# Decoupling the two spins with squares of Cholesky vectors: one N=O bond and one lone pair of peroxynitrous acid with its O1–O2–N–O4 dihedral at 0°

Peroxynitrous acid (HNO₃, SMILES OON=O, with its heavy atoms numbered from the left), with its O1–O2–N–O4 dihedral at 0°. Bond lengths in Å: N–O4 1.18. We keep 6 electrons in 5 localized RHF/6-31G orbitals, and freeze the other 26. Filled in the mean field: 1 = σ(N–O4), 2 = π(N–O4), 3 = p(O4). Empty: 4 = π*(N–O4), 5 = σ*(N–O4). The exchange integrals (pq|pq) listed below are rounded up, to keep the repulsion positive.

H = Σ h_pq E_pq + ½ Σ (pq|rs) (E_pq E_rs − δ_qr E_ps), where E_pq = a†_p↑ a_q↑ + a†_p↓ a_q↓. It is defined by these rounded integrals, in units of 5 millihartree, with h_pq = h_qp and (pq|rs) = (qp|rs) = (rs|pq). Any others are zero.
h11 = −949, h22 = −718, h33 = −747, h44 = −585, h55 = −628, h13 = −4, h15 = 80, h24 = 80, h35 = 3
(11|11) = 182, (11|22) = 127, (11|33) = 128, (11|44) = 121, (11|55) = 162, (22|22) = 119, (22|33) = 118, (22|44) = 108, (22|55) = 123, (33|33) = 154, (33|44) = 97, (33|55) = 126, (44|44) = 117, (44|55) = 120, (55|55) = 156
(12|12) = 13, (13|13) = 11, (14|14) = 6, (15|15) = 41, (23|23) = 6, (24|24) = 35, (25|25) = 7, (34|34) = 3, (35|35) = 7, (45|45) = 8
(11|13) = 1, (11|15) = −3, (11|24) = −3, (11|35) = −1, (22|13) = 1, (22|15) = −11, (22|24) = −14, (22|35) = −1, (33|13) = 1, (33|15) = −31, (33|24) = −31, (33|35) = −1, (44|15) = 7, (44|24) = 8, (55|13) = 1, (55|15) = −6, (55|24) = −5, (55|35) = −1
(12|14) = 1, (12|25) = −2, (12|45) = 9, (13|15) = −1, (13|35) = −7, (14|25) = 6, (14|45) = 2, (15|24) = 29, (15|35) = 1, (23|34) = −3, (24|35) = 1

Proved bounds are rounded outwards, and the gaps between them come from the printed numbers. Means, estimates and other approximate numbers below are rounded one at a time, so a list of them can miss its exact total in the last digit, and one that shows as zero may just be small. The bounds and gains that are used to compare choices come from unrounded coefficients, so a proof with rounded ones can differ from them. Choices that are combined are tuned again together, so their gains do not simply add.

The aim is to bound the lowest energy E of 6 electrons from below. Every level has a state with three electrons of each spin. One spin then has 10 states, against 100 for both together. So the plan is to pay for the repulsion between opposite spins with squares, and to solve what is left for each spin exactly.

## A trial state

H is small enough to diagonalize numerically, so we use the ground state and its energy to choose a short trial state, allowing up to seven configurations and 26 determinants in all. For an upper bound, mix these configurations, where |2↑2↓0⟩ means a†_1↑ a†_1↓ a†_2↑ a†_3↑ a†_3↓ a†_4↓ acting on the vacuum, and so on:
φ1 = |22200⟩
φ2 = |20220⟩
φ3 = |↑↑2↓↓⟩ − 2|↑↓2↑↓⟩ + |↑↓2↓↑⟩ + |↓↑2↑↓⟩ − 2|↓↑2↓↑⟩ + |↓↓2↑↑⟩
φ4 = |02202⟩
φ5 = |2↑2↓0⟩ − |2↓2↑0⟩
φ6 = |00222⟩
φ7 = |20202⟩
The determinant |22200⟩ has the energy −2·949 − 2·718 − 2·747 + 182 + 119 + 154 + 4·127 + 4·128 + 4·118 − 2·13 − 2·11 − 2·6 = −2941. By the Slater–Condon rules, the lower triangle of ⟨φi|H + 2941|φj⟩ is
φ1: 0
φ2: 35, 176
φ3: 174, 120, 5142
φ4: 41, 0, 120, 612
φ5: 0, 44, 120, 0, 226
φ6: 0, 41, 174, 35, 0, 784
φ7: 7, 8, −54, 13, 0, 6, 331
Take ψ = 100 φ1 − 18 φ2 − 3 φ3 − 6 φ4 + 4 φ5 + 2 φ6 − 2 φ7. Then ⟨ψ|H + 2941|ψ⟩ = −146614 and ⟨ψ|ψ⟩ = 10508, so E ≤ −2941 − 146614/10508 ≤ −2954.95.

## The repulsion between the spins

For one spin, let δn1 be the occupation of orbital 1 less its value in φ1, let T12 = a†_1 a_2 + a†_2 a_1, and so on, and let X_pq be δn_p for p = q and T_pq for p < q. Then
H = −1201 + H↑ + H↓ + C, with C = Σ (pq|rs) X_pq↑ X_rs↓.
Here H↑ has all the terms that act only on up electrons, along with the mean field of the down electrons in φ1, and likewise H↓. Eliminate δn5, since the δn add up to zero, and factorize C by Cholesky's method, each time taking the largest remaining diagonal element among the T that excite φ1. With the vectors rounded, and their weights lowered to keep the rest positive,
C = 40.7 L1↑ L1↓ + 14.4 L2↑ L2↓ + 6.9 L3↑ L3↓ + 6.9 L4↑ L4↓ + 2.9 L5↑ L5↓ + 0.8 L6↑ L6↓ + C′
L1 = T15 + 0.07 δn1 − 0.12 δn2 − 0.61 δn3 + 0.32 δn4 − 0.02 T13 + 0.71 T24 + 0.02 T35
L2 = T24 − 0.38 δn2 − 0.58 δn3 + 0.26 δn4 + 0.04 T13 + 0.01 T15 + 0.03 T35
L3 = T25 − 0.29 T12 + 0.86 T14
L4 = T35 − 0.01 δn1 + 0.04 δn2 + 0.11 δn3 + 0.09 δn4 − T13 + 0.03 T15
L5 = T34 − T23
L6 = T14 + 3.03 T12 + 0.07 T25 + 2.23 T45
Exact elimination shows that the matrix of C′ is positive too, so C′ is a sum of more such terms.

## The plain squares

The square (L↑ + L↓)² shows that L↑ L↓ ≥ −½ L↑² − ½ L↓². Using this for every term cancels the repulsion within each spin too, and leaves each spin the one-electron operator
F = −919.5 − 201.5 δn1 − 80 δn2 − 37.5 δn3 − 17.5 δn4 + 84.5 δn5 + 0.5 T13 − 2 T15 − 12 T24 − 1.5 T35
Its lowest eigenvalue, rounded down and checked in exact arithmetic, gives Onsager's bound, E ≥ −1201 − 2·921.76 = −3044.52, which is about 89.57 below the upper bound. In φ1, each T_ia from a filled to an empty orbital has ⟨T_ia²⟩ = 1, so these squares have the mean Σ (ia|ia) = 6 + 41 + 35 + 7 + 3 + 7 = 99.

## Squares that nearly vanish

Let A be the anti-Hermitian partner of L, with a†_i a_a − a†_a a_i in place of each such T_ia, and no other terms. Then L + A annihilates φ1. For any w > 0 and any y,
w |L↑ + y A↑ + L↓/4w|² = ½ L↑ L↓ + w |L↑ + y A↑|² + L↓²/16w,
where |B|² = B†B, and the same square with the spins exchanged pays for the other half. The plain square has w = ¼ and y = 0. With y near 1, a larger w lowers φ1 less, but lowers the state that L excites more. Suppose that L has the weight K, and that the state excited by its first T lies Δ above φ1 in F. If nothing else mattered, the best values would be w = √(Δ² + K²)/4K and y = Δ/√(Δ² + K²), and would raise the bound by K + Δ − √(Δ² + K²).

That estimate takes each vector alone, and ignores all other states and terms. The last column is what each really adds to those above it, with every w and y tuned (computed, not proved).

| vector | K | Δ | estimated w | estimated gain | computed gain |
| --- | --- | --- | --- | --- | --- |
| L1 | 40.7 | 286 | 1.8 | 37.82 | 42.73 |
| L2 | 14.4 | 62.5 | 1.1 | 12.76 | 7.44 |
| L3 | 6.9 | 164.5 | 6.0 | 6.76 | 11.03 |
| L4 | 6.9 | 122 | 4.4 | 6.71 | 6.12 |
| L5 | 2.9 | 20 | 1.7 | 2.69 | 1.22 |
| L6 | 0.8 | 184 | 57.5 | 0.80 | 0.03 |

Treat L1, L2, L3, L4 and L5, and keep the plain squares for the rest. Each spin is then left with the matrix F − Σ K (w |L + y A|² + L²/16w − ½ L²). Rounding can spoil the best w and y, so for a proof we tune them three times, with different safety margins, and keep the best rounded set.
Tuning gives (w, y) = (0.42, 0.88) for L1, (w, y) = (0.32, 0.85) for L2, (w, y) = (2.4, 1.13) for L3, (w, y) = (0.49, 1.02) for L4 and (w, y) = (0.28, 0.69) for L5. With one spin's occupations written in a row, the lowest diagonal elements of its matrix are then about
11100: −885.6, 11010: −887.4, 10110: −876.8, 01110: −785.2, 11001: −797.1, 10101: −825.1, 10011: −859.6, 00111: −778.1
Its lowest eigenvector has a weight of about 0.80 on the mean field, and its lowest eigenvalue is at least −887.52. So E ≥ −1201 − 2·887.52 = −2976.04.

The lower bound is at most 21.09 below the upper bound. Evaluating each nonnegative part in ψ shows where that slack lies.

| part | slack |
| --- | --- |
| the squares for L1 | 6.17 |
| the squares for L2 | 2.58 |
| the squares for L3 | 0.50 |
| the squares for L4 | 1.81 |
| the squares for L5 | 1.62 |
| the plain squares for the rest of C | 2.43 |
| each spin's matrix, above its lowest eigenvalue | 5.98 |

## Recentring

Each spin can now move away from the mean field without paying for the repulsion between the two spins' displacements. To make it pay, measure each X from a new centre x. Then
C = Σ (pq|rs) [(X↑ − x)_pq (X↓ − x)_rs + x_pq (X↑ + X↓ − x)_rs].
Treat the first term as before, with the same A, and give each spin its own linear term and half of the constant. The best centres are the means of the X in the lowest state, or mixture of states, that results.

In the present eigenvector, the largest means are about −0.19 for δn2, 0.19 for δn4 and 0.78 for T24. With every vector treated, and the centres tuned to suit, going back to the plain square would lose about 0.79 for L6 (computed, not proved). So treat L6 too. For that choice, a numerical search leads to the centres −0.1 for δn2, −0.07 for δn3, 0.17 for δn4, −0.05 for T15, −0.04 for T24 and 0.02 for T35.
Tuning gives (w, y) = (0.53, 0.84) for L1, (w, y) = (0.38, 0.76) for L2, (w, y) = (2.2, 1.06) for L3, (w, y) = (0.91, 0.97) for L4, (w, y) = (0.4, 0.8) for L5 and (w, y) = (0.34, 1.11) for L6. With one spin's occupations written in a row, the lowest diagonal elements of its matrix are then about
11100: −883.1, 11010: −883.4, 10110: −878.5, 01110: −775.9, 11001: −804.3, 10101: −813.7, 10011: −862.6, 00111: −775.9
Its lowest eigenvector has a weight of about 0.03 on the mean field, and its lowest eigenvalue is at least −883.54. So E ≥ −1201 − 2·883.54 = −2968.08.

The lower bound is at most 13.13 below the upper bound. Evaluating each nonnegative part in ψ shows where that slack lies.

| part | slack |
| --- | --- |
| the squares for L1 | 3.99 |
| the squares for L2 | 1.98 |
| the squares for L3 | 0.26 |
| the squares for L4 | 1.07 |
| the squares for L5 | 1.17 |
| the squares for L6 | 0.40 |
| the plain squares for the rest of C | 2.08 |
| each spin's matrix, above its lowest eigenvalue | 2.17 |
| rounding of the total and of the rows above | 0.01 |

## Result

So −2968.08 ≤ E ≤ −2954.95 is proved for this Hamiltonian. The window is 13.13 wide (about 66 millihartree), against the 13.95 by which the upper bound lies below the mean-field determinant. Diagonalizing in floating point gives E ≈ −2955.43, which isn't part of the proof.

# The same method for one N=O bond and one lone pair of peroxynitrous acid with its O1–O2–N–O4 dihedral at 90°

Peroxynitrous acid (HNO₃, SMILES OON=O, with its heavy atoms numbered from the left), turned about its O2–N bond so that the dihedral O1–O2–N–O4 is 90° (from 0°). Bond lengths in Å: N–O4 1.18. We keep 6 electrons in 5 localized RHF/6-31G orbitals, and freeze the other 26. Filled in the mean field: 1 = σ(N–O4), 2 = π(N–O4), 3 = p(O4). Empty: 4 = π*(N–O4), 5 = σ*(N–O4). The exchange integrals (pq|pq) listed below are rounded up, to keep the repulsion positive.

H = Σ h_pq E_pq + ½ Σ (pq|rs) (E_pq E_rs − δ_qr E_ps), where E_pq = a†_p↑ a_q↑ + a†_p↓ a_q↓. It is defined by these rounded integrals, in units of 5 millihartree, with h_pq = h_qp and (pq|rs) = (qp|rs) = (rs|pq). Any others are zero.
h11 = −949, h22 = −701, h33 = −747, h44 = −598, h55 = −617, h12 = 2, h13 = −10, h14 = 2, h15 = 78, h23 = 3, h24 = 82, h25 = −1, h34 = −3, h35 = 4, h45 = −4
(11|11) = 183, (11|22) = 126, (11|33) = 130, (11|44) = 123, (11|55) = 162, (22|22) = 114, (22|33) = 114, (22|44) = 111, (22|55) = 120, (33|33) = 156, (33|44) = 102, (33|55) = 125, (44|44) = 120, (44|55) = 123, (55|55) = 155
(12|12) = 13, (13|13) = 11, (14|14) = 6, (15|15) = 41, (23|23) = 5, (24|24) = 36, (25|25) = 7, (34|34) = 4, (35|35) = 7, (45|45) = 9
(11|13) = 2, (11|14) = −1, (11|15) = −5, (11|23) = −1, (11|24) = −4, (11|25) = 1, (11|35) = −1, (22|13) = 2, (22|15) = −9, (22|24) = −11, (22|35) = −1, (22|45) = 1, (33|12) = −1, (33|13) = 2, (33|15) = −32, (33|24) = −32, (33|34) = 1, (33|35) = −2, (33|45) = 1, (44|13) = 1, (44|15) = 5, (44|23) = −1, (44|24) = 5, (55|13) = 2, (55|14) = −1, (55|15) = −4, (55|23) = −1, (55|24) = −3
(12|14) = 1, (12|15) = 1, (12|24) = 1, (12|25) = −1, (12|45) = 9, (13|35) = −7, (14|25) = 6, (14|45) = 2, (15|24) = 29, (15|34) = −1, (15|35) = 1, (15|45) = −1, (23|34) = −4, (24|34) = −1, (24|35) = 1, (24|45) = −1

The aim is to bound the lowest energy E of 6 electrons from below. Every level has a state with three electrons of each spin. One spin then has 10 states, against 100 for both together.

## A trial state

H is small enough to diagonalize numerically, so we use the ground state and its energy to choose a short trial state, allowing up to seven configurations and 26 determinants in all. For an upper bound, mix these configurations, where |↑022↓⟩ means a†_1↑ a†_3↑ a†_3↓ a†_4↑ a†_4↓ a†_5↓ acting on the vacuum, and so on:
φ1 = |22200⟩
φ2 = |20220⟩
φ3 = |↑↑2↓↓⟩ − 2|↑↓2↑↓⟩ + |↑↓2↓↑⟩ + |↓↑2↑↓⟩ − 2|↓↑2↓↑⟩ + |↓↓2↑↑⟩
φ4 = |02202⟩
φ5 = |00222⟩
φ6 = |↑022↓⟩ − |↓022↑⟩
φ7 = |22↑↓0⟩ − |22↓↑0⟩
The determinant |22200⟩ has the energy −2·949 − 2·701 − 2·747 + 183 + 114 + 156 + 4·126 + 4·130 + 4·114 − 2·13 − 2·11 − 2·5 = −2919. By the Slater–Condon rules, the lower triangle of ⟨φi|H + 2919|φj⟩ is
φ1: 0
φ2: 36, 168
φ3: 174, 120, 5190
φ4: 41, 0, 120, 612
φ5: 0, 41, 174, 36, 786
φ6: 0, 48, 120, 0, 50, 1022
φ7: −4, 0, 0, 0, 0, 0, 106
Take ψ = 100 φ1 − 19 φ2 − 3 φ3 − 6 φ4 + 2 φ5 + φ6 + 3 φ7. Then ⟨ψ|H + 2919|ψ⟩ = −148702 and ⟨ψ|ψ⟩ = 10529, so E ≤ −2919 − 148702/10529 ≤ −2933.12.

## The repulsion between the spins

For one spin, let δn1 be the occupation of orbital 1 less its value in φ1, let T12 = a†_1 a_2 + a†_2 a_1, and so on, and let X_pq be δn_p for p = q and T_pq for p < q. Then
H = −1193 + H↑ + H↓ + C, with C = Σ (pq|rs) X_pq↑ X_rs↓.
Eliminate δn5, since the δn add up to zero, and factorize C by Cholesky's method, each time taking the largest remaining diagonal element among the T that excite φ1. With the vectors rounded, and their weights lowered to keep the rest positive,
C = 40.6 L1↑ L1↓ + 15.4 L2↑ L2↓ + 6.9 L3↑ L3↓ + 6.9 L4↑ L4↓ + 3.9 L5↑ L5↓ + 0.8 L6↑ L6↓ + C′
L1 = T15 − 0.02 δn1 − 0.12 δn2 − 0.68 δn3 + 0.22 δn4 + 0.02 T12 + 0.71 T24 − 0.02 T34 + 0.02 T35 − 0.02 T45
L2 = T24 − 0.03 δn1 − 0.29 δn2 − 0.61 δn3 + 0.11 δn4 + 0.03 T12 + 0.01 T15 − 0.03 T34 + 0.03 T35 − 0.03 T45
L3 = T25 + 0.14 δn1 − 0.14 T12 + 0.86 T14
L4 = T35 − 0.14 δn1 − 0.11 δn2 − 0.17 δn3 − 0.03 δn4 − T13 + 0.03 T15 − 0.01 T24
L5 = T34 − 0.01 δn1 − 0.06 δn2 + 0.04 δn3 + 0.06 δn4 + 0.01 T12 − 0.05 T15 − 1.01 T23 + 0.01 T24 + 0.01 T35 − 0.01 T45
L6 = T14 − 0.93 δn1 + 1.12 δn2 + 1.12 δn3 + 1.12 δn4 + 2.04 T12 + 0.07 T25 + 2.23 T45
Exact elimination shows that the matrix of C′ is positive too, so C′ is a sum of more such terms.

## The plain squares

The square (L↑ + L↓)² shows that L↑ L↓ ≥ −½ L↑² − ½ L↓². Using this for every term cancels the repulsion within each spin too, and leaves each spin the one-electron operator
F = −913.5 − 198 δn1 − 80.5 δn2 − 38.5 δn3 − 13.5 δn4 + 87.5 δn5 − 0.5 T13 + 0.5 T14 − 6.5 T15 + 1.5 T23 − 7.5 T24 + T25 − 1.5 T34 − 3 T35
Its lowest eigenvalue, rounded down and checked in exact arithmetic, gives Onsager's bound, E ≥ −1193 − 2·914.67 = −3022.34, which is about 89.22 below the upper bound. In φ1, each T_ia from a filled to an empty orbital has ⟨T_ia²⟩ = 1, so these squares have the mean Σ (ia|ia) = 6 + 41 + 36 + 7 + 4 + 7 = 101.

## Squares that nearly vanish

The last column is what each really adds to those above it, with every w and y tuned (computed, not proved).

| vector | K | Δ | estimated w | estimated gain | computed gain |
| --- | --- | --- | --- | --- | --- |
| L1 | 40.6 | 285.5 | 1.8 | 37.73 | 44.00 |
| L2 | 15.4 | 67 | 1.1 | 13.65 | 8.17 |
| L3 | 6.9 | 168 | 6.1 | 6.76 | 10.84 |
| L4 | 6.9 | 126 | 4.6 | 6.71 | 5.37 |
| L5 | 3.9 | 25 | 1.6 | 3.60 | 1.12 |
| L6 | 0.8 | 184.5 | 57.7 | 0.80 | 0.04 |

Treat L1, L2, L3, L4 and L5, and keep the plain squares for the rest.
Tuning gives (w, y) = (0.45, 0.9) for L1, (w, y) = (0.37, 0.9) for L2, (w, y) = (2.7, 1.09) for L3, (w, y) = (0.51, 1.06) for L4 and (w, y) = (0.28, 0.6) for L5. With one spin's occupations written in a row, the lowest diagonal elements of its matrix are then about
11100: −877.7, 11010: −876.8, 10110: −871.6, 01110: −782.8, 11001: −788.0, 10101: −820.8, 10011: −859.7, 00111: −791.3
Its lowest eigenvector has a weight of about 0.60 on the mean field, and its lowest eigenvalue is at least −879.92. So E ≥ −1193 − 2·879.92 = −2952.84.

The lower bound is at most 19.72 below the upper bound.

| part | slack |
| --- | --- |
| the squares for L1 | 5.15 |
| the squares for L2 | 1.57 |
| the squares for L3 | 0.34 |
| the squares for L4 | 1.79 |
| the squares for L5 | 2.19 |
| the plain squares for the rest of C | 2.60 |
| each spin's matrix, above its lowest eigenvalue | 6.07 |
| rounding of the total and of the rows above | 0.01 |

## Recentring

Each spin can now move away from the mean field without paying for the repulsion between the two spins' displacements. To make it pay, measure each X from a new centre x.

In the present eigenvector, the largest means are about 0.39 for δn4, 0.46 for T24 and 0.86 for T34. With every vector treated, and the centres tuned to suit, going back to the plain square would lose about 0.38 for L6 (computed, not proved). So treat the same vectors as before. For that choice, a numerical search leads to the centres −0.09 for δn2, −0.08 for δn3, 0.17 for δn4, −0.01 for T14, 0.15 for T23, −0.1 for T24, 0.01 for T25, 0.32 for T34 and 0.04 for T35.
Tuning gives (w, y) = (0.53, 0.85) for L1, (w, y) = (0.39, 0.78) for L2, (w, y) = (2.6, 1.07) for L3, (w, y) = (0.83, 1) for L4 and (w, y) = (0.38, 0.76) for L5. With one spin's occupations written in a row, the lowest diagonal elements of its matrix are then about
11100: −876.7, 11010: −874.9, 10110: −871.2, 01110: −777.0, 11001: −794.5, 10101: −817.1, 10011: −864.4, 00111: −791.1
Its lowest eigenvector has a weight of about 0.05 on the mean field, and its lowest eigenvalue is at least −876.94. So E ≥ −1193 − 2·876.94 = −2946.88.

The lower bound is at most 13.76 below the upper bound.

| part | slack |
| --- | --- |
| the squares for L1 | 3.92 |
| the squares for L2 | 1.65 |
| the squares for L3 | 0.30 |
| the squares for L4 | 1.22 |
| the squares for L5 | 1.68 |
| the plain squares for the rest of C | 3.02 |
| each spin's matrix, above its lowest eigenvalue | 1.97 |

## Result

So −2946.88 ≤ E ≤ −2933.12 is proved for this Hamiltonian. The window is 13.76 wide (about 69 millihartree), against the 14.12 by which the upper bound lies below the mean-field determinant. Diagonalizing in floating point gives E ≈ −2933.64, which isn't part of the proof.

# The same method for one N=O bond and one lone pair of peroxynitrous acid with its O1–O2–N–O4 dihedral at 120°

Peroxynitrous acid (HNO₃, SMILES OON=O, with its heavy atoms numbered from the left), turned about its O2–N bond so that the dihedral O1–O2–N–O4 is 120° (from 0°). Bond lengths in Å: N–O4 1.18. We keep 6 electrons in 5 localized RHF/6-31G orbitals, and freeze the other 26. Filled in the mean field: 1 = σ(N–O4), 2 = π(N–O4), 3 = p(O4). Empty: 4 = π*(N–O4), 5 = σ*(N–O4). The exchange integrals (pq|pq) listed below are rounded up, to keep the repulsion positive.

H = Σ h_pq E_pq + ½ Σ (pq|rs) (E_pq E_rs − δ_qr E_ps), where E_pq = a†_p↑ a_q↑ + a†_p↓ a_q↓. It is defined by these rounded integrals, in millihartree, with h_pq = h_qp and (pq|rs) = (qp|rs) = (rs|pq). Any others are zero.
h11 = −4714, h22 = −3509, h33 = −3735, h44 = −2949, h55 = −3093, h12 = −32, h13 = −64, h14 = −17, h15 = 395, h23 = 10, h24 = 409, h25 = 15, h34 = −9, h35 = 22, h45 = 49
(11|11) = 911, (11|22) = 629, (11|33) = 648, (11|44) = 611, (11|55) = 809, (22|22) = 576, (22|33) = 578, (22|44) = 549, (22|55) = 604, (33|33) = 786, (33|44) = 504, (33|55) = 631, (44|44) = 596, (44|55) = 610, (55|55) = 779
(12|12) = 65, (13|13) = 52, (14|14) = 30, (15|15) = 203, (23|23) = 26, (24|24) = 176, (25|25) = 31, (34|34) = 16, (35|35) = 34, (45|45) = 42
(11|12) = 5, (11|13) = 14, (11|14) = 5, (11|15) = −21, (11|23) = −2, (11|24) = −19, (11|25) = −9, (11|34) = 1, (11|35) = −3, (11|45) = −5, (22|12) = 6, (22|13) = 9, (22|14) = −3, (22|15) = −48, (22|23) = −1, (22|24) = −62, (22|25) = −5, (22|34) = 1, (22|35) = −4, (22|45) = −7, (33|12) = 12, (33|13) = 12, (33|14) = 3, (33|15) = −159, (33|23) = −1, (33|24) = −161, (33|25) = −2, (33|34) = 4, (33|35) = −11, (33|45) = −13, (44|12) = −2, (44|13) = 8, (44|14) = −2, (44|15) = 29, (44|23) = −2, (44|24) = 33, (44|25) = −3, (44|35) = −1, (44|45) = −2, (55|12) = 3, (55|13) = 13, (55|14) = 5, (55|15) = −23, (55|23) = −2, (55|24) = −20, (55|25) = −4, (55|34) = 1, (55|35) = −3, (55|45) = −5
(12|13) = −1, (12|14) = 5, (12|15) = −11, (12|24) = −13, (12|25) = −6, (12|34) = −2, (12|35) = −1, (12|45) = 45, (13|15) = −1, (13|23) = 3, (13|24) = 1, (13|25) = −1, (13|35) = −35, (13|45) = −1, (14|15) = −2, (14|23) = −1, (14|24) = −3, (14|25) = 28, (14|34) = −1, (14|35) = −1, (14|45) = 10, (15|23) = −1, (15|24) = 145, (15|25) = −1, (15|34) = −2, (15|35) = 7, (15|45) = 10, (23|25) = −1, (23|34) = −18, (23|35) = −1, (24|25) = −3, (24|34) = −2, (24|35) = 6, (24|45) = 7, (25|45) = 1, (34|35) = −1, (34|45) = −1

The aim is to bound the lowest energy E of 6 electrons from below. Every level has a state with three electrons of each spin. One spin then has 10 states, against 100 for both together.

## A trial state

H is small enough to diagonalize numerically, so we use the ground state and its energy to choose a short trial state, allowing up to seven configurations and 26 determinants in all. For an upper bound, mix these configurations, where |2↑2↓0⟩ means a†_1↑ a†_1↓ a†_2↑ a†_3↑ a†_3↓ a†_4↓ acting on the vacuum, and so on:
φ1 = |22200⟩
φ2 = |20220⟩
φ3 = |↑↑2↓↓⟩ − 2|↑↓2↑↓⟩ + |↑↓2↓↑⟩ + |↓↑2↑↓⟩ − 2|↓↑2↓↑⟩ + |↓↓2↑↑⟩
φ4 = |02202⟩
φ5 = |2↑2↓0⟩ − |2↓2↑0⟩
φ6 = |00222⟩
φ7 = |22002⟩
The determinant |22200⟩ has the energy −2·4714 − 2·3509 − 2·3735 + 911 + 576 + 786 + 4·629 + 4·648 + 4·578 − 2·65 − 2·52 − 2·26 = −14509. By the Slater–Condon rules, the lower triangle of ⟨φi|H + 14509|φj⟩ is
φ1: 0
φ2: 176, 862
φ3: 870, 600, 25776
φ4: 203, 0, 600, 3046
φ5: 0, 190, 468, 0, 1140
φ6: 0, 203, 870, 176, 0, 3912
φ7: 34, 0, 0, 52, 0, 0, 1713
Take ψ = 100 φ1 − 18 φ2 − 3 φ3 − 6 φ4 + 4 φ5 + 2 φ6 − 2 φ7. Then ⟨ψ|H + 14509|ψ⟩ = −731356 and ⟨ψ|ψ⟩ = 10508, so E ≤ −14509 − 731356/10508 ≤ −14578.5.

## The repulsion between the spins

For one spin, let δn1 be the occupation of orbital 1 less its value in φ1, let T12 = a†_1 a_2 + a†_2 a_1, and so on, and let X_pq be δn_p for p = q and T_pq for p < q. Then
H = −5983 + H↑ + H↓ + C, with C = Σ (pq|rs) X_pq↑ X_rs↓.
Eliminate δn5, since the δn add up to zero, and factorize C by Cholesky's method, each time taking the largest remaining diagonal element among the T that excite φ1. With the vectors rounded, and their weights lowered to keep the rest positive,
C = 201 L1↑ L1↓ + 74 L2↑ L2↓ + 33 L3↑ L3↓ + 30 L4↑ L4↓ + 15 L5↑ L5↓ + 5 L6↑ L6↓ + C′
L1 = T15 + 0.01 δn1 − 0.12 δn2 − 0.67 δn3 + 0.26 δn4 − 0.05 T12 − 0.01 T14 + 0.71 T24 − 0.01 T34 + 0.03 T35 + 0.05 T45
L2 = T24 − 0.01 δn1 − 0.33 δn2 − 0.61 δn3 + 0.21 δn4 − 0.08 T12 + 0.01 T13 − 0.02 T14 + 0.03 T15 − 0.04 T25 − 0.01 T34 + 0.02 T35
L3 = T35 + 0.01 δn2 − 0.09 δn3 − 0.02 T12 − 1.04 T13 − 0.03 T14 + 0.03 T15 − 0.03 T23 + 0.01 T24 − 0.03 T34 − 0.01 T45
L4 = T25 − 0.16 δn1 − 0.06 δn2 + 0.01 δn3 + 0.05 δn4 − 0.2 T12 − 0.03 T13 + 0.9 T14 − 0.03 T15 − 0.03 T23 + 0.03 T45
L5 = T34 − 0.03 δn2 + 0.07 δn3 − 0.02 δn4 − 0.14 T12 − 0.06 T13 − 0.07 T14 − 1.13 T23 + 0.01 T24 − 0.06 T45
L6 = T14 + 0.78 δn1 − 1.29 δn2 − 0.82 δn3 − 1.36 δn4 + 1.81 T12 − 0.05 T13 + 0.16 T15 − 0.25 T23 − 0.01 T24 + 0.17 T25 + 0.01 T35 + 1.66 T45
Exact elimination shows that the matrix of C′ is positive too, so C′ is a sum of more such terms.

## The plain squares

The square (L↑ + L↓)² shows that L↑ L↓ ≥ −½ L↑² − ½ L↓². Using this for every term cancels the repulsion within each spin too, and leaves each spin the one-electron operator
F = −4508 − 968.5 δn1 − 380 δn2 − 168 δn3 − 51 δn4 + 450.5 δn5 + 9 T12 − 10 T13 − 7 T14 − 23.5 T15 + 4.5 T23 − 54.5 T24 − 10 T25 + T34 − 5.5 T35 + 5.5 T45
Its lowest eigenvalue, rounded down and checked in exact arithmetic, gives Onsager's bound, E ≥ −5983 − 2·4517.5 = −15018, which is about 439.5 below the upper bound. In φ1, each T_ia from a filled to an empty orbital has ⟨T_ia²⟩ = 1, so these squares have the mean Σ (ia|ia) = 30 + 203 + 176 + 31 + 16 + 34 = 490.

## Squares that nearly vanish

The last column is what each really adds to those above it, with every w and y tuned (computed, not proved).

| vector | K | Δ | estimated w | estimated gain | computed gain |
| --- | --- | --- | --- | --- | --- |
| L1 | 201 | 1419 | 1.8 | 186.8 | 212.8 |
| L2 | 74 | 329 | 1.1 | 65.8 | 38.5 |
| L3 | 33 | 618.5 | 4.7 | 32.1 | 31.5 |
| L4 | 30 | 830.5 | 6.9 | 29.5 | 49.5 |
| L5 | 15 | 117 | 2.0 | 14.0 | 9.9 |
| L6 | 5 | 917.5 | 45.9 | 5.0 | 0.4 |

Treat L1, L2, L3, L4 and L5, and keep the plain squares for the rest.
Tuning gives (w, y) = (0.44, 0.88) for L1, (w, y) = (0.34, 0.85) for L2, (w, y) = (0.57, 1.02) for L3, (w, y) = (2.4, 1.12) for L4 and (w, y) = (0.32, 0.91) for L5. With one spin's occupations written in a row, the lowest diagonal elements of its matrix are then about
11100: −4337, 11010: −4343, 10110: −4286, 01110: −3828, 11001: −3899, 10101: −3975, 10011: −4161, 00111: −3759
Its lowest eigenvector has a weight of about 0.69 on the mean field, and its lowest eigenvalue is at least −4346.3. So E ≥ −5983 − 2·4346.3 = −14675.6.

The lower bound is at most 97.1 below the upper bound.

| part | slack |
| --- | --- |
| the squares for L1 | 27.5 |
| the squares for L2 | 11.1 |
| the squares for L3 | 6.5 |
| the squares for L4 | 2.1 |
| the squares for L5 | 7.0 |
| the plain squares for the rest of C | 14.3 |
| each spin's matrix, above its lowest eigenvalue | 28.5 |
| rounding of the total and of the rows above | 0.1 |

## Recentring

Each spin can now move away from the mean field without paying for the repulsion between the two spins' displacements. To make it pay, measure each X from a new centre x.

In the present eigenvector, the largest means are about 0.31 for δn4, 0.60 for T24 and 0.70 for T34. With every vector treated, and the centres tuned to suit, going back to the plain square would lose about 3.7 for L6 (computed, not proved). So treat L6 too. For that choice, a numerical search leads to the centres −0.1 for δn2, −0.06 for δn3, 0.15 for δn4, 0.01 for δn5, −0.03 for T15, −0.08 for T23, −0.04 for T24, −0.07 for T34 and −0.01 for T45.
Tuning gives (w, y) = (0.54, 0.85) for L1, (w, y) = (0.39, 0.79) for L2, (w, y) = (0.93, 0.99) for L3, (w, y) = (2.5, 1.07) for L4, (w, y) = (0.4, 0.86) for L5 and (w, y) = (0.4, 1.01) for L6. With one spin's occupations written in a row, the lowest diagonal elements of its matrix are then about
11100: −4327, 11010: −4326, 10110: −4301, 01110: −3829, 11001: −3929, 10101: −3970, 10011: −4221, 00111: −3839
Its lowest eigenvector has a weight of about 0.99 on the mean field, and its lowest eigenvalue is at least −4327.9. So E ≥ −5983 − 2·4327.9 = −14638.8.

The lower bound is at most 60.3 below the upper bound.

| part | slack |
| --- | --- |
| the squares for L1 | 18.4 |
| the squares for L2 | 8.6 |
| the squares for L3 | 4.0 |
| the squares for L4 | 1.4 |
| the squares for L5 | 6.0 |
| the squares for L6 | 1.8 |
| the plain squares for the rest of C | 10.7 |
| each spin's matrix, above its lowest eigenvalue | 9.4 |

## Result

So −14638.8 ≤ E ≤ −14578.5 is proved for this Hamiltonian. The window is 60.3 millihartree wide, against the 69.5 by which the upper bound lies below the mean-field determinant. Diagonalizing in floating point gives E ≈ −14580.5, which isn't part of the proof.